Order of two Bloch levels at Γ in a rectangular lattice with plane group p2mg

A particle in the infinite continuum has H = −∇² + V, with

V = 0.6 C₁ − 0.2 C₂ + 0.3 C₃
C₁ = cos y
C₂ = cos 2y
C₃ = sin x sin 2y

The coordinates are the phases bᵢ·r of the cell's reciprocal basis, so ∇² = ∂x² + 0.5∂y², with energies in units of ħ²b₁²/2m. Reciprocal vectors G = (h, j) have integer entries, and |G|² = h² + 0.5j².

At Bloch vector k = (0, 0), sector A is even under (x, y) → (−x + π, y), and odd under (−x, −y). Sector B is even under (−x + π, y) and (−x, −y). Bound their lowest levels, E_A and E_B, and Δ = E_B − E_A.

Bounds are rounded outwards (lower ones down, upper ones up). Percentages, and bounds on Δ for this V, come from the printed numbers.

Term by term V ≥ −(0.6×1 + 0.2×1 + 0.3×1) = −1.1, and subdividing the cell proves V ≥ v = −0.91.

Sector A has symmetrized waves of kinetic energy 0.5, 1, 1.5, …, of which eight are needed.

function | kinetic energy t | mean square
f₁ = sin y | 0.5 | 1/2
f₂ = sin x | 1 | 1/2
f₃ = sin x cos y | 1.5 | 1/4
f₄ = sin 2y | 2 | 1/2
f₅ = sin 3y | 4.5 | 1/2
f₆ = sin x cos 3y | 5.5 | 1/4
f₇ = sin 4y | 8 | 1/2
f₈ = sin x cos 4y | 9 | 1/4

C₁f₁ = (1/2) f₄
C₂f₁ = −(1/2) f₁ + (1/2) f₅
C₃f₁ = (1/2) f₃ − (1/2) f₆
Vf₁ = 0.1 f₁ + 0.15 f₃ + 0.3 f₄ − 0.1 f₅ − 0.15 f₆
C₁f₄ = (1/2) f₁ + (1/2) f₅
C₂f₄ = (1/2) f₇
C₃f₄ = (1/2) f₂ − (1/2) f₈
Vf₄ = 0.3 f₁ + 0.15 f₂ + 0.3 f₅ − 0.1 f₇ − 0.15 f₈

So f₁ has energy θ = 0.5 + 0.1 = 0.6, and squared couplings (after normalization) w₃ = 0.15²/2 = 0.01125, w₄ = 0.3² = 0.09, w₅ = 0.1² = 0.01 and w₆ = 0.15²/2 = 0.01125. Orthogonal to f₁ and f₄, H ≥ t + v ≥ 1 − 0.91 = 0.09. So E = 0.076 is a lower bound if the Schur complement of H − E on f₁ and f₄ is nonnegative. Each other function lowers that by at most the product of its couplings over t + v − E, which leaves 1/2 × [[a, b], [b, c]], with
a = 0.524 − 0.01125/0.514 − 0.01/3.514 − 0.01125/4.514 ≥ 0.4967
c = 1.924 − 0.0225/0.014 − 0.09/3.514 − 0.01/7.014 − 0.01125/8.014 ≥ 0.2884
|b| = |0.3 + 0.03/3.514| ≤ 0.3086
As a > 0 and ac ≥ b², E_A ≥ 0.076. From above, f₁ + u f₄ has energy (0.6 + 0.6 u + 2 u²)/(1 + u²), and u = −0.21 gives E_A ≤ 0.539.

Sector B starts at t = 0, 0.5, 1.5, …, of which seven are needed.

function | t | mean square
g₁ = 1 | 0 | 1
g₂ = cos y | 0.5 | 1/2
g₃ = sin x sin y | 1.5 | 1/4
g₄ = cos 2y | 2 | 1/2
g₅ = sin x sin 2y | 3 | 1/4
g₆ = cos 3y | 4.5 | 1/2
g₇ = sin x sin 3y | 5.5 | 1/4

C₁g₁ = g₂
C₂g₁ = g₄
C₃g₁ = g₅
Vg₁ = 0.6 g₂ − 0.2 g₄ + 0.3 g₅
C₁g₂ = (1/2) g₁ + (1/2) g₄
C₂g₂ = (1/2) g₂ + (1/2) g₆
C₃g₂ = (1/2) g₃ + (1/2) g₇
Vg₂ = 0.3 g₁ − 0.1 g₂ + 0.15 g₃ + 0.3 g₄ − 0.1 g₆ + 0.15 g₇

Here θ = 0, and w₂ = 0.6²/2 = 0.18, w₄ = 0.2²/2 = 0.02 and w₅ = 0.3²/4 = 0.0225. Keeping g₁ and g₂, with E = −0.338 below 1.5 − 0.91:
a = 0.338 − 0.02/1.428 − 0.0225/2.428 ≥ 0.3147
c = 0.369 − 0.005625/0.928 − 0.045/1.428 − 0.005/3.928 − 0.005625/4.928 ≥ 0.329
|b| = |0.3 + 0.03/1.428| ≤ 0.3211
As a > 0 and ac ≥ b², E_B ≥ −0.338. From above, g₁ + u g₂ has energy (0.6 u + 0.2 u²)/(1 + 0.5 u²), and u = −0.9 gives E_B ≤ −0.269.

So far −0.877 ≤ Δ ≤ −0.345, which already puts B lower. Now let P project on a sector's n functions of least kinetic energy, listed above or not. Ritz's upper bound ignores the rest. Schur's lower bound keeps the couplings to them, but lowers V to −0.91 among them. Aronszajn's lowers W = V + 0.91 ≥ 0 to WP(PWP)⁻¹PW, and also bounds the second level, which Temple's inequality needs.

sector | n | Ritz (upper) | Schur | Aronszajn | Temple | (upper − best lower)/splitting | time
A | 1 | 0.60 | 0.08 | 0.08 | no bound | 65% | 2 ms
A | 3 | 0.58 | 0.40 | 0.43 | −0.43 | 19% | 2 ms
A | 7 | 0.4909 | 0.4895 | 0.4895 | 0.4625 | 0.17% | 2 ms
A | 16 | 0.4897164 | 0.4897100 | 0.4897101 | 0.4893888 | 0.00078% | 2 ms
B | 1 | 0.00 | −0.69 | −0.55 | −0.77 | 68% | 3 ms
B | 3 | −0.270 | −0.337 | −0.326 | −0.388 | 7.0% | 5 ms
B | 8 | −0.3124 | −0.3137 | −0.3136 | −0.3188 | 0.15% | 3 ms
B | 19 | −0.31343741 | −0.31343751 | −0.31343751 | −0.31343894 | 1.2×10⁻⁵% | 4 ms

Hence −0.80315391 ≤ Δ ≤ −0.80314751, and B is lower. Among all the levels at this k (uncertified), E_A is band 2 and E_B is band 1.

First-order perturbation theory gives Δ = −0.6. Second order gives 0.6 − 0.01125/1 − 0.09/1.5 − 0.01/4 − 0.01125/5 ≈ 0.524 for A, which is provably too high, by about 4.3% of |Δ|. For B it gives 0 − 0.18/0.5 − 0.02/2 − 0.0225/3 ≈ −0.378, which is provably too low, by about 8.0% of |Δ|.

By Hellmann–Feynman, ⟨C⟩ is a level's slope in that term's amplitude. Every term has mean 0 in g₁. The means in the converged states are uncertified, and the last column is proved.

term | mean in f₁ | in state A | in state B | Δ without the term
C₁ | 0 | −0.32 | −0.71 | [−0.599, −0.598]
C₂ | −1/2 | −0.30 | 0.31 | [−0.677, −0.676]
C₃ | 0 | −0.25 | −0.05 | [−0.838, −0.837]